Gap of a frustration-free condensate with 4 modes

N bosons with annihilators a, b, c, d have the Hamiltonian H/N, where H = B₁†B₁ + B₂†B₂ + B₃†B₃ + 2B₄†B₄ + B₅†B₅ and
B₁ = ac − ad
B₂ = ad − 2b²
B₃ = bc − bd
B₄ = c² − cd
B₅ = c² − d²
Bound the least nonzero level Δ as N → ∞.

All bounds are rounded outwards (lower ones down, upper ones up). The percentage width comes from the printed bounds.

H is a sum of positive terms hᵢⱼ, one for each pair of particles. On monomials in the creation operators it acts by differentiation, and is an integer matrix. It conserves n(b) + 2n(c) + 2n(d). Two particles: H = [[1,−1,0], [−1,2,−4], [0,−2,8]] on ac,ad,b²; H = [[1,−1], [−1,1]] on bc,bd; H = [[6,−2,−2], [−4,2,0], [−2,0,2]] on c²,cd,d²; and H = 0 on any other pair. So a pair term has norm at most 9.141.

Upper bounds. A condensate φ on which every B vanishes has zero energy. Move one boson to an eigenvector of the weighted sum of ∇B∇Bᵀ/|φ|². That state is an eigenstate of H/N up to an error of order 1/√N, so each nonzero eigenvalue x is at least Δ. A search for condensates with low x gave these examples. By amplitudes a:b:c:d,
1:0:0:0 has [[0,0,0,0], [0,0,0,0], [0,0,1,−1], [0,0,−1,2]], x²(x² − 3x + 1) = 0, so Δ ≤ (3 − √5)/2 ≤ 0.381967.
0:0:1:1 has [[1,0,0,0], [0,0,0,0], [0,0,6,−6], [0,0,−6,6]]/2, x²(2x − 1)(x − 6) = 0, so Δ ≤ 1/2.
32:4:1:1 has [[1,−16,0,32], [−16,256,0,−512], [0,0,1046,−1046], [32,−512,−1046,2070]]/1042, x²(542882x² − 1757333x + 804374) = 0, so Δ ≤ 0.5518.
2:1:1:1 has [[1,−4,0,2], [−4,16,0,−8], [0,0,11,−11], [2,−8,−11,15]]/7, x²(49x² − 301x + 418) = 0, so Δ ≤ (43 − √177)/14 ≤ 2.122.
1:1:2:2 has [[4,−8,0,2], [−8,16,0,−4], [0,0,26,−26], [2,−4,−26,27]]/10, x²(50x² − 365x + 533) = 0, so Δ ≤ (73 − √1065)/20 ≤ 2.019.

Lower bounds. H² sums products of pair terms that coincide (≥ 0), share one particle (T) or are disjoint (R ≥ 0). If T + tR ≥ κH for n particles and some fixed t, averaging over the n-subsets of N particles gives T + tR(n − 3)/(N − 3) ≥ κH(N − 2)/(n − 2). For large N the left side is at most H², so Δ ≥ κ/(n − 2). For n = 3, κ is the least generalized eigenvalue away from the zero mode. On the classes of connected states on which H acts:
a²c,a²d,ab²: H = [[2,−2,0], [−2,4,−4], [0,−4,8]], T = [[4,−6,4], [−6,10,−8], [4,−8,8]], κ² − 3κ + 1 = 0, κ = (3 − √5)/2
abc,abd,b³: H = [[2,−2,0], [−2,3,−12], [0,−2,24]], T = [[4,−5,12], [−5,22,−204], [2,−34,384]], 2κ² − 36κ + 63 = 0, κ = (18 − 3√22)/2
ac²,acd,ad²,b²c,b²d: H = [[8,−3,−2,0,0], [−6,5,−2,−4,0], [−2,−1,6,0,−4], [0,−2,0,10,−2], [0,0,−4,−2,10]], T = [[34,−18,−6,8,8], [−36,26,−12,−20,12], [−6,−6,24,12,−24], [8,−10,12,36,−36], [8,6,−24,−36,44]], 46κ⁴ − 660κ³ + 2929κ² − 3660κ − 1056 = 0, κ = −0.2399
bc²,bcd,bd²: H = [[8,−3,−2], [−6,4,−2], [−2,−1,4]], T = [[34,−16,−2], [−32,20,−8], [−2,−4,10]], 7κ² − 52κ + 84 = 0, κ = (26 − 2√22)/7
c³,c²d,cd²,d³: H = [[18,−4,−2,0], [−12,10,−4,−6], [−6,−4,6,0], [0,−2,0,6]], T = [[240,−72,−16,24], [−216,104,−16,−48], [−48,−16,32,0], [24,−16,0,24]], κ³ − 23κ² + 142κ − 256 = 0, κ = 3.389
That proves nothing.
For n = 4, t = 1, κ is the least generalized eigenvalue away from the zero mode. On the worst classes of connected states on which H acts:
a³c,a³d,a²b²: H = [[3,−3,0], [−3,6,−4], [0,−6,8]], T + R = [[12,−18,8], [−18,30,−16], [12,−24,16]], κ² − 6κ + 4 = 0, κ = 3 − √5
a²bc,a²bd,ab³: H = [[3,−3,0], [−3,5,−12], [0,−4,24]], T + R = [[12,−16,24], [−16,54,−228], [8,−76,408]], 3κ² − 63κ + 196 = 0, κ = (63 − 7√33)/6
a²c²,a²cd,a²d²,ab²c,ab²d,b⁴: H = [[10,−4,−2,0,0,0], [−8,8,−4,−4,0,0], [−2,−2,10,0,−4,0], [0,−4,0,11,−3,0], [0,0,−8,−3,12,−24], [0,0,0,0,−2,48]], T + R = [[80,−46,−8,12,8,0], [−92,78,−52,−36,24,0], [−8,−26,84,20,−48,96], [24,−36,40,68,−62,48], [16,24,−96,−62,144,−1200], [0,0,16,4,−100,1920]], 113κ⁵ − 7524κ⁴ + 145265κ³ − 1104518κ² + 3075308κ − 1377320 = 0, κ = 0.5483
abc²,abcd,abd²,b³c,b³d: H = [[10,−4,−2,0,0], [−8,7,−4,−12,0], [−2,−2,8,0,−12], [0,−2,0,27,−3], [0,0,−4,−3,27]], T + R = [[80,−43,−4,36,24], [−86,82,−42,−288,72], [−4,−21,86,60,−300], [12,−48,20,540,−156], [8,12,−100,−156,564]], 145κ⁴ − 7911κ³ + 146111κ² − 1056941κ + 2476164 = 0, κ = 4.605
ac³,ac²d,acd²,ad³,b²c²,b²cd,b²d²: H = [[21,−5,−2,0,0,0,0], [−15,14,−6,−6,−4,0,0], [−6,−6,11,−3,0,−4,0], [0,−2,−1,12,0,0,−4], [0,−2,0,0,18,−4,−2], [0,0,−4,0,−8,14,−4], [0,0,0,−6,−2,−2,14]], T + R = [[378,−128,−18,36,16,8,0], [−384,238,−84,−90,−88,36,32], [−54,−84,128,−48,56,−60,24], [36,−30,−16,120,16,12,−64], [24,−44,28,24,240,−104,−32], [24,36,−60,36,−208,160,−96], [0,16,12,−96,−32,−48,144]], κ = 0.3115
So Δ ≥ 0.155.

Lower bounds on Δ as n grows. Knabe's version uses only the n-particle gap ε and the pair term's norm, and the other columns are κ/(n − 2):
n | largest matrix | gap ε of H ≥ | Knabe (ε − 9.141)/(n − 2) | t = 0 | t = 1 | t = 100 | seconds
3 | 5 | 3.394 | none | fails (≈ −0.24) | fails (≈ −0.24) | fails (≈ −0.24) | 0.02
4 | 7 | 4.594 | none | 0.131 | 0.155 | 0.200 | 0.07
5 | 9 | 5.527 | none | 0.235 | 0.285 | 0.318 | 0.08
7 | 15 | 6.917 | none | 0.331 | 0.3794 | 0.381965 | 0.1
10 | 26 | 8.486 | none | 0.381965 | 0.381965 | 0.381965 | 0.2
15 | 51 | 10.68 | 0.118 | 0.381965 | 0.381965 | 0.381965 | 0.4
25 | 126 | 14.7 | 0.241 | 0.381965 | 0.381965 | 0.381965 | 1

So 0.381965 ≤ Δ ≤ 0.381967, a width of under 0.001% of the upper bound. A worst state (uncertified) at n = 25, t = 100 has mean composition 95:3:2:<1%, against 100:0:0:0% for the best condensate above.